Sums of squares for the gap of an isotropic spin-½ ladder with an exact ground state

On an infinite chain with the rung singlet |s⟩ and the rung triplets |+⟩, |0⟩, |−⟩, Ω has amplitudes ⋯A(s₁)A(s₂)⋯, where
A(s) = [[3,0], [0,3]]
A(+) = [[0,8], [0,0]]
A(0) = [[2,0], [0,−2]]
A(−) = [[0,0], [−1,0]]
In H = Σhᵢ, each h projects 2 adjacent sites on the kernel of their density matrix in Ω. Bound the bulk gap Δ.

All bounds are rounded outwards (lower ones down, upper ones up). The percentage width comes from the printed bounds, as does the percentage after “at least”, which is rounded down.

The entries of A(s₁)A(s₂) give the 2-site states that occur in Ω:
(1,1): 9|ss⟩ + 6|s0⟩ − 8|+−⟩ + 6|0s⟩ + 4|00⟩
(1,2): 24|s+⟩ + 24|+s⟩ − 16|+0⟩ + 16|0+⟩
(2,1): −3|s−⟩ + 2|0−⟩ − 3|−s⟩ − 2|−0⟩
(2,2): 9|ss⟩ − 6|s0⟩ − 6|0s⟩ + 4|00⟩ − 8|−+⟩
They span 4 of 16 dimensions. Products of length 1 span all 2×2 matrices and 2 sites have exactly 4 zero-energy states. So on any longer stretch those differ only by their end indices, and Ω is the infinite chain's only one. The range of h, split into the parts P that it does not mix, is the orthogonal complement, spanned by these orthogonal vectors (squared norms in brackets):
P₁: φ₁ = |++⟩ (1)
P₂: φ₂ = |−−⟩ (1)
P₃: φ₃ = |s0⟩ − |0s⟩ (2); φ₄ = |+−⟩ + 2|00⟩ + |−+⟩ (6); φ₅ = 2|s0⟩ + 3|+−⟩ + 2|0s⟩ − 3|−+⟩ (26); φ₆ = 4|ss⟩ + 3|+−⟩ − 3|00⟩ + 3|−+⟩ (43)
P₄: φ₇ = |s+⟩ − |+s⟩ (2); φ₈ = |+0⟩ + |0+⟩ (2); φ₉ = 2|s+⟩ + 2|+s⟩ + 3|+0⟩ − 3|0+⟩ (26)
P₅: φ₁₀ = |s−⟩ − |−s⟩ (2); φ₁₁ = |0−⟩ + |−0⟩ (2); φ₁₂ = 2|s−⟩ + 3|0−⟩ + 2|−s⟩ − 3|−0⟩ (26)

The transfer map E(X) = ΣA(s)XA(s)ᵀ is [[13,64], [1,13]] on X₁₁,X₂₂ and 5 on X₁₂ (likewise transposed). From (x − 5)³(x − 21) = 0 its top eigenvalue is λ = 21, with left eigenvector L = diag(1, 8) and right R = diag(8, 1). The next in modulus is 5, so the correlation length is 0.697.

Upper bound. Superpose, with phases zˣ = e^(ikx), the states in which site x has B in place of A, where B(s) = 3e₁₂, B(+) = 0, B(0) = 2e₁₂, B(−) = −e₂₂ in matrix units eᵢⱼ. A term of H feels only the copies with B under it, and each φ with N ≠ 0 contributes:
φ | N = ⟨φ|BA + zAB⟩ | tr(N†LNR)/‖φ‖²
φ₂ | e₂₁ | 64
φ₃ | −12e₁₂ | 72
φ₄ | −8e₁₂ | 32/3
φ₆ | 48e₁₂ | 2304/43
φ₁₀ | −3e₁₁ + 3e₂₂ | 72
φ₁₁ | −2e₁₁ + 2e₂₂ | 32
φ₁₂ | −12e₁₁ − 12e₂₂ | 1152/13
The sum 392.9, over λ²tr(LR) = 7056, is the energy per site: 0.05568 at k = 0. Copies 0,1,2,3 sites apart overlap by 1/16, 5/336, 25/7056, 0.000844, and the Fourier sum of all overlaps is the squared norm per site, 13/128. So Δ ≤ 0.549. The single mode Σₓe^(ikx)(Oₓ − ⟨O⟩)Ω with O = |s⟩⟨+| and k = 0 gives 0.714. Optimizing B on 1, 2, 3, 4 sites (12, 48, 192, 768 parameters, 4 s) gives Δ ≤ 0.5480, 0.5469, 0.5468, 0.5468 at k = 0.

A short certificate, checked exactly, is M = {h₁,h₂} + 0.3h₁ + 0.27h₂ ≥ 0, with h² = h. The anticommutators have total weight 1 at distance 1, as in H², and farther terms commute and have products ≥ 0. So the translates of M add up to at most H² − 0.43H, and Δ ≥ 0.43.

Lower bounds. Let εₘ be the least nonzero level of m consecutive terms with open ends. Terms more than 1 apart commute, so their products are ≥ 0, and ‖h‖ ≤ 1. Squaring the block and adding its translates, as Knabe did, then gives Δ ≥ (mεₘ − 1)/(m − 1). Gosset and Mozgunov's weights j(m + 1 − j) on the terms give (25/21)(ε₄ − 1/5) at m = 4. More flexibly, a semidefinite program makes Σᵢⱼhᵢhⱼ/(m − |i − j|) − γΣhᵢ/m + Y⊗1 − 1⊗Y ≥ 0 on the block, where Y acts on the excited states of m − 1 terms, within each class of strings that they connect. Over all translates Y cancels and only distant products are missing, so H² ≥ γH and Δ ≥ γ.
m | largest matrix | εₘ ≥ | Knabe | Gosset–Mozgunov | unknowns in Y | γ | seconds
2 | 20 | 0.7182 | 0.4364 | 0.4364 | 24 | 0.511 | 0.05
3 | 70 | 0.6318 | 0.4477 | 0.460 | 425 | 0.5408 | 0.3
4 | 252 | 0.5979 | 0.463 | 0.473 | – | not run | 0.1

What mattered at m = 3. Each version of that inequality is limited by a worst block state (uncertified), whose products at distance 0, 1, … add up to about the best γ, in units of its energy. With Y = 0 it has 25, 50, 25% of its energy on successive terms, whereas Y forces equal shares.
version | % of its energy in the leading parts of h | products by distance | γ
Y = 0 | P₃: 54, P₄: 22, P₅: 22, P₁: 1, the rest: 1 | 1.000, −0.552, 0.001 | 0.448
no products beyond distance 1 | P₃: 46, P₄: 24, P₅: 24, P₁: 3, the rest: 3 | 1.000, −0.483 | 0.517
full | P₃: 42, P₄: 24, P₅: 24, P₁: 5, the rest: 5 | 1.000, −0.463, 0.004 | 0.5408
The best trial state puts 5, 5, 40, 25, 25% of its energy in P₁, P₂, P₃, P₄, P₅ (averaged over 3 degenerate ones).

So 0.5408 ≤ Δ ≤ 0.5468, a width of 1.1% of the upper bound. The level ε₄ exceeds Δ by at least 9.3%. A ring of 7 sites has gap 0.547 (uncertified), but these bounds are for the infinite chain.